Boundary terms in a cluster bound for the Hubbard model with correlated hopping on the square lattice with diagonal bonds at n = 1

Spin-½ electrons move on an infinite two-dimensional lattice. The bond vectors, in the lattice basis, are of two types:
  α (sides): (1,0), (0,1), with t = 1, κ = 0.2
  β (diagonals): (1,1), (1,−1), with t = −0.5, κ = −0.1
Each site has eight bonds.

  H = Σ_bonds [−t T_ij + κ(X_ij + X_ji)] + Σ_sites U d_i,

with T_ij = Σ_σ (c†_iσ c_jσ + h.c.), n_i = n_i↑ + n_i↓, d_i = n_i↑ n_i↓ and X_ij = Σ_σ (c†_iσ c_jσ + h.c.) n_i,−σ. Here U = 2. There is n = 1 electron per site, and e is the ground-state energy per site.

Take the cluster 00 01 02 10 11 12, with sites numbered 1 to 6 in that order. Sites are named by position, so 10 is the site at (1,0). Which equalities between the means of equivalent operators raise its lower bound on e most, starting from equal weights?

Bounds are rounded outwards (lower ones down, upper ones up). Gaps and percentages come from the printed numbers.

Averaging a ground state over the lattice's symmetries keeps its energy and gives equivalent terms equal means. So if a cluster operator h has the same total coefficient, for each type of term, as one cell of H − μ Σ n_i, then e − μ = ⟨h⟩, which is at least the lowest level λ of h over all sectors of particle number and Sᶻ. Each bound has its own best μ, and a cluster's means refer to a mixture of the lowest states of h with the right density. The cluster has the bonds α 12 14 23 25 36 45 56, β 15 24 26 35. Equal weights give
  h = −(2/7)(T_12 + T_14 + T_23 + T_25 + T_36 + T_45 + T_56) + 0.25(T_15 + T_24 + T_26 + T_35) + (1/3)(d_1 + d_2 + d_3 + d_4 + d_5 + d_6) + (2/35)(X_12 + X_14 + X_21 + X_23 + X_25 + X_32 + X_36 + X_41 + X_45 + X_52 + X_54 + X_56 + X_63 + X_65) − 0.05(X_15 + X_24 + X_26 + X_35 + X_42 + X_51 + X_53 + X_62) − μ[(1/6)(n_1 + n_2 + n_3 + n_4 + n_5 + n_6)],
and e ≥ −1.3635 at μ ≈ 0.36. The largest sector has 400 states. Some of the means that should agree are (uncertified)
  T_12 1.192, T_14 0.957, T_25 0.123;
  X_12 0.613, X_14 0.434, X_21 0.619, X_25 −0.074;
  X_15 0.015, X_24 −0.022.

Upper bounds come from trial states. Uncorrelated sites, filled at random so as to minimize just the on-site terms, have energy 0. A Hartree–Fock state with no appreciable local spins and about equal densities on all sites gives e ≤ −0.8762. Separate strips holding 3/4 of the bonds, in matrix-product states of bond dimension 50, give e ≤ −0.7695. A gap is the distance from a lower bound to −0.8762, relative to the energy 0.8762 gained over the uncorrelated sites.

If operators F and G are equivalent in the lattice, a multiple of F − G may be added to h, and the best one forces ⟨F⟩ = ⟨G⟩. Below, operators are averaged over the permutations generated by (1 3)(4 6) and (1 4)(2 5)(3 6). We write S_i for the spin at i and Y_ij = Σ_σ (c†_iσ c_jσ + h.c.)(n_i,−σ − n_j,−σ)². For the five types of operator whose means disagree most, among simple ones on up to three orbitals, imposing just the most violated relation gives
  T_12 − T_25, with mean 1.069: e ≥ −1.3090;
  n_1 T_45 − n_1 T_25, with mean 1.035: e ≥ −1.3073;
  Y_12 − Y_25, with mean 0.829: e ≥ −1.3046;
  X_21 − X_25, with mean 0.693: e ≥ −1.3087;
  n_1 S_2·S_5 − n_2 S_4·S_5, with mean 0.292: e ≥ −1.3259.
Each step below makes such trials and keeps the best, reoptimizing all coefficients. An arrow is a translation, and ~ another symmetry.
step | F | G | their sites | ⟨F⟩, ⟨G⟩ before | both after | lower bound | its rise as a share of the starting gap
1 | Y_12 | Y_25 | 00 01 ~ 01 11 | 0.904, 0.075 | 0.664 | −1.3046 | 12%
2 | n_2 n_5 | n_1 n_4 | 01 11 → 00 10 | 1.443, 0.693 | 0.865 | −1.2960 | 1.8%
3 | n_2 T_14 | n_1 T_25 | 01 00 10 ~ 00 01 11 | 1.206, 0.758 | 0.924 | −1.2833 | 2.6%
4 | d_2 T_45 | d_1 T_25 | 01 10 11 ~ 00 01 11 | 0.162, 0.092 | 0.147 | −1.2757 | 1.6%
5 | S_2·S_5 | S_1·S_2 | 01 11 ~ 00 01 | −0.104, −0.190 | −0.125 | −1.2672 | 1.7%
6 | X_15 | X_24 | 00 11 ~ 01 10 | −0.043, −0.100 | −0.083 | −1.2609 | 1.3%
7 | X_21 | X_14 | 01 00 ~ 00 10 | 0.421, 0.352 | 0.400 | −1.2563 | 0.9%
8 | d_2 T_14 | d_1 T_45 | 01 00 10 ~ 00 10 11 | 0.167, 0.135 | 0.149 | −1.2541 | 0.5%
9 | T_14 | T_25 | 00 10 → 01 11 | 0.883, 0.844 | 0.899 | −1.2501 | 0.8%
10 | X_25 | X_12 | 01 11 ~ 00 01 | 0.444, 0.412 | 0.462 | −1.2472 | 0.6%
11 | Y_14 | Y_12 | 00 10 ~ 00 01 | 0.747, 0.702 | 0.678 | −1.2451 | 0.4%
12 | n_1 T_24 | n_2 T_15 | 00 01 10 ~ 01 00 11 | −0.278, −0.308 | −0.314 | −1.2434 | 0.3%
13 | T_12 | T_25 | 00 01 ~ 01 11 | 0.928, 0.903 | 0.898 | −1.2420 | 0.3%
14 | n_2 S_4·S_5 | n_1 S_2·S_5 | 01 10 11 ~ 00 01 11 | −0.175, −0.184 | −0.180 | −1.2405 | 0.3%
15 | n_1 T_25 | n_2 T_45 | 00 01 11 ~ 01 10 11 | 0.932, 0.921 | 0.922 | −1.2400 | 0.1%

Steps 1, 2, 3, 4, 5, 8, 11, 12, 14 and 15 bring in operators that h did not contain. Rounded to three decimals, the final certificate, at μ = 0.479, adds to h
  −0.062(Y_12 − Y_25) − 0.172(n_2 n_5 − n_1 n_4) + 0.022(n_2 T_14 − n_1 T_25) + 0.348(d_2 T_45 − d_1 T_25) + 0.448(S_2·S_5 − S_1·S_2) + 0.272(X_15 − X_24) + 0.376(X_21 − X_14) + 0.054(d_2 T_14 − d_1 T_45) + 0.274(T_14 − T_25) + 0.271(X_25 − X_12) + 0.106(Y_14 − Y_12) + 0.084(n_1 T_24 − n_2 T_15) + 0.154(T_12 − T_25) + 0.206(n_2 S_4·S_5 − n_1 S_2·S_5) + 0.106(n_1 T_25 − n_2 T_45).
With 0, 1, 2, … electrons the lowest levels are about 0.00, −0.79, −1.39, −1.56, −1.716, −1.719, −1.719, −1.719, −1.719, −1.41, −0.94, 0.19, 1.04. The proved minimum gives e ≥ −1.7192 + 0.479 = −1.2402. A separate certificate, not shown, has less rounded coefficients, and its own minimum over all particle numbers gives −1.2400.

Optimizing the weights of H's terms imposes 8 relations and gives −1.2526. Whole families, with P_ij = c†_i↑ c†_i↓ c_j↓ c_j↑ + h.c., S_ij = ½ c†_i σ c_j + h.c. (σ being the Pauli matrices) and R_kij = c†_k↑ c†_k↓ (c_i↓ c_j↑ + c_j↓ c_i↑) + h.c., add to that:
family | more relations | lower bound | share of that gap closed
+ P_ij | 2 | −1.2496 | 0.8%
+ d_k S_i·S_j | 4 | −1.2498 | 0.7%
+ Y_ij | 2 | −1.2501 | 0.7%
+ n_k S_i·S_j | 4 | −1.2503 | 0.6%
+ S_i·S_j | 2 | −1.2503 | 0.6%
+ d_k T_ij | 4 | −1.2512 | 0.4%
+ n_i n_j | 2 | −1.2514 | 0.3%
+ S_k·S_ij | 4 | −1.2514 | 0.3%
+ n_k T_ij | 4 | −1.2517 | 0.2%
+ d_i d_j | 2 | −1.2517 | 0.2%
+ n_i d_j | 4 | −1.2518 | 0.2%
+ R_kij | 4 | −1.2518 | 0.2%
+ the families on up to two orbitals together | 14 | −1.2405 | 3.2%
+ the families on up to three orbitals together | 39 | −1.2319 | 5.5%
The first eight families' largest mismatches at the optimized weights are P_25 0.111 against P_12 0.092; d_1 S_2·S_5 −0.023 against d_1 S_4·S_5 −0.031; Y_14 0.788 against Y_12 0.722; n_1 S_2·S_5 −0.187 against n_1 S_4·S_5 −0.222; S_2·S_5 −0.187 against S_1·S_2 −0.222; d_2 T_45 0.145 against d_2 T_14 0.130; n_1 n_2 0.907 against n_1 n_4 0.890; S_1·S_24 −0.043 against S_2·S_15 −0.067.
The family n_k n_i n_j, with one relation, gains next to nothing alone and has no row. The last row took 1 s from a warm start, and the 15 chosen relations reach 94% of its gain over their starting point.

The gap 0.3557 of the best bound splits among the terms of H by the difference of their uncertified means:
term | coefficient per site | mean in the bound | in the best trial state | part of the gap
d_i | 2 | 0.179 | 0.250 | 0.142
T_ij on α bonds | −2 | 0.945 | 0.775 | 0.340
X_ij on α bonds | 0.8 | 0.467 | 0.388 | −0.063
T_ij on β bonds | 1 | −0.048 | −0.170 | −0.122
X_ij on β bonds | −0.4 | 0.063 | −0.085 | 0.059

Result: −1.2319 ≤ e ≤ −0.8762, a gap of 41%. The lower bound comes from adding the families on up to three orbitals together, by a separate certificate that is not shown.